Weighted cluster bounds for the Hubbard model on the chain at n = 1/2

Spin-½ electrons move on an infinite one-dimensional lattice. The bonds are j–(j+1). Each site has two bonds.

  H = −Σ_bonds t T_ij + Σ_sites U d_i,

with T_ij = Σ_σ (c†_iσ c_jσ + h.c.), n_i = n_i↑ + n_i↓ and d_i = n_i↑ n_i↓. Here t = 1 and U = 6. There are n = 1/2 electrons per site, and e is the ground-state energy per site. How well do clusters of 2 to 8 sites, and stars, bound e from below?

Bounds are rounded outwards (lower ones down, upper ones up), and levels are rounded down unless marked “about”; a tiny safety margin can shift even round values. Unless stated otherwise, gaps and percentages come from the printed numbers.

Single bonds. Sharing each site's terms equally among its bonds writes H as a sum of two-site operators h.
  1 per cell: h = −T_12 + 3(d_1 + d_2). Its covalent and even ionic singlets form [[0, −2], [−2, 3]]. With N = 0 to 4 electrons the lowest levels are 0, −1, −1, 2 and 6.
A bond holds N = 1 on average, and that level lies on the levels' lower convex hull, so e ≥ −1.

Stars. Give each site its own terms, with μ = −0.2, and half of each of its bonds. Its neighbours then enter through a single orbital 2, with hopping ½√(Σt²).
  Σt² = 2 × 1², so h = −√0.5 T_12 + 6 d_1 + 0.2 n_1, with lowest levels 0, 0.1 − 0.1√51 ≥ −0.6142, −0.9684, 3.3 − 0.1√1011 ≥ 0.1203 and 6.4 for N = 0 to 4.
So e ≥ −0.9684 − 0.2 × 0.5 = −1.0684.

Upper bounds come from trial states. Uncorrelated sites, filled at random so as to minimize just the on-site terms, have energy 0. A Hartree–Fock state (local spins up to 0.25, a net spin of 0.25 per site) gives e ≤ −0.6366. Matrix-product states of bond dimension 16, 40 and 100 give e ≤ −0.7264, −0.7284 and −0.7288. A gap is the distance from a lower bound to −0.7288, relative to the energy 0.7288 gained over the uncorrelated sites.

Anderson's clusters. Averaging a ground state over the lattice's symmetries keeps its energy and gives equivalent terms equal means. So if a cluster operator h has the same total coefficient, for each type of term, as one cell of H − μ Σ n_i, then e − 0.5μ = ⟨h⟩, which is at least the lowest level λ of h over all sectors of particle number and Sᶻ. Each bound has its own best μ, and a cluster's means refer to a mixture of the lowest states of h with the right density. The table gives the lower bound on e when each total is shared equally, and when the shares are optimized.
row | sites | bonds | largest sector | equal weights | optimized | gap | seconds
(a) | 0 1 2 | 2 | 9 | −0.8536 | −0.8279 | 14% | <0.1
(b) | 0 1 2 3 | 3 | 36 | −0.8645 | −0.8229 | 13% | <0.1
(c) | 0 1 2 3 4 | 4 | 100 | −0.7955 | −0.7712 | 5.8% | <0.1
(d) | 0 1 2 3 4 5 | 5 | 400 | −0.7961 | −0.7632 | 4.7% | 0.3
(e) | 0 1 2 3 4 5 6 | 6 | 1225 | −0.7781 | −0.7516 | 3.1% | 0.7
(f) | 0 1 2 3 4 5 6 7 | 7 | 4900 | −0.7834 | −0.7511 | 3.1% | 6
With equal weights (b), (d) and (f) each lose to some smaller cluster. Optimized, (c) with 5 sites beats every equal-weight row.

Number the sites as listed, from 1. Row (a) has bonds 12 23. Its optimized weights, at μ = −0.9, round to
  h = −(T_12 + T_23)/2 + 2.82(d_1 + d_3)/2 + 3.18 d_2 + 0.44(n_1 + n_3)/2 + 0.46 n_2.
With 0, 1, 2, … electrons the lowest levels are about 0.00, −0.377, −0.379, 0.24, 1.73, 3.94, 7.80. The proved minimum gives e ≥ −0.3786 − 0.9 × 0.5 = −0.8286. A separate certificate, not shown, has less rounded coefficients, and its own minimum over all particle numbers gives −0.8279.

Row (c) has bonds 12 23 34 45. Its optimized weights, at μ = −0.58, round to
  h = −0.36(T_12 + T_45)/2 − 0.64(T_23 + T_34)/2 + 0.87(d_1 + d_5)/2 + 3.08(d_2 + d_4)/2 + 2.05 d_3 + 0.08(n_1 + n_5)/2 + 0.3(n_2 + n_4)/2 + 0.2 n_3.
The levels are about 0.00, −0.33, −0.481, −0.482, −0.38, −0.03, 0.48, 1.17, 2.71, 4.65, 7.16. The proved minimum gives e ≥ −0.4819 − 0.58 × 0.5 = −0.7719. A separate certificate with less rounded coefficients gives −0.7712.

Row (d) has bonds 12 23 34 45 56. Its optimized weights, at μ = −0.53, round to
  h = −0.19(T_12 + T_56)/2 − 0.5(T_23 + T_45)/2 − 0.31 T_34 + 0.31(d_1 + d_6)/2 + 2.08(d_2 + d_5)/2 + 3.61(d_3 + d_4)/2 + 0.04(n_1 + n_6)/2 + 0.18(n_2 + n_5)/2 + 0.31(n_3 + n_4)/2.
The levels are about 0.00, −0.32, −0.471, −0.498, −0.487, −0.39, −0.22, 0.05, 0.44, 1.59, 2.80, 4.74, 7.06. The proved minimum gives e ≥ −0.4983 − 0.53 × 0.5 = −0.7633. A separate certificate with less rounded coefficients gives −0.7632.

Row (e) has bonds 12 23 34 45 56 67. In its certificate, at μ = −0.621, h is the sum over rows of the coefficient times the average of the operators.
operators | equal share | mean at equal shares (uncertified) | optimized coefficient, rounded
T_ij, total −1:
  T_12, T_67 | 1/3 | 0.88 | −0.144
  T_23, T_56 | 1/3 | 0.88 | −0.353
  T_34, T_45 | 1/3 | 0.81 | −0.503
d_i, total 6:
  d_1, d_7 | 2/7 | 0.003 | 0.371
  d_2, d_6 | 2/7 | 0.02 | 1.478
  d_3, d_5 | 2/7 | 0.02 | 2.612
  d_4 | 1/7 | 0.01 | 1.539
n_i, total 0.621:
  n_1, n_7 | 2/7 | 0.40 | 0.044
  n_2, n_6 | 2/7 | 0.56 | 0.155
  n_3, n_5 | 2/7 | 0.53 | 0.266
  n_4 | 1/7 | 0.50 | 0.156
The levels are about 0.00, −0.26, −0.404, −0.441, −0.441, −0.38, −0.26, −0.03, 0.22, 0.61, 1.42, 2.33, 3.66, 5.29, 7.24. The proved minimum gives e ≥ −0.4411 − 0.621 × 0.5 = −0.7516. Equal weights let ⟨n_2⟩ exceed ⟨n_1⟩ by 0.16, and the optimum brings both to about 0.50.

Reweighting (e) gains 0.0265, or 54% of its gap at equal weights. By the unrounded bounds of separate runs, reweighting only d_i gives 33% of that gain, only n_i gives 25% and only T_ij gives 5%. Reweighting all but d_i gives 52%, all but n_i gives 57% and all but T_ij gives 45%.

The gap 0.0228 of (e) splits among the terms of H by the difference of their uncertified means:
term | coefficient per site | mean in the bound | in the best trial state | part of the gap
T_ij | −1 | 0.8218 | 0.7968 | 0.025
d_i | 6 | 0.0117 | 0.0113 | −0.002

Result: −0.7511 ≤ e ≤ −0.7288, a gap of 3.1%. The lower bound comes from row (f), by a separate certificate that is not shown. The best mean-field energy found, −0.6366, is too high by 0.0922 to 0.1145.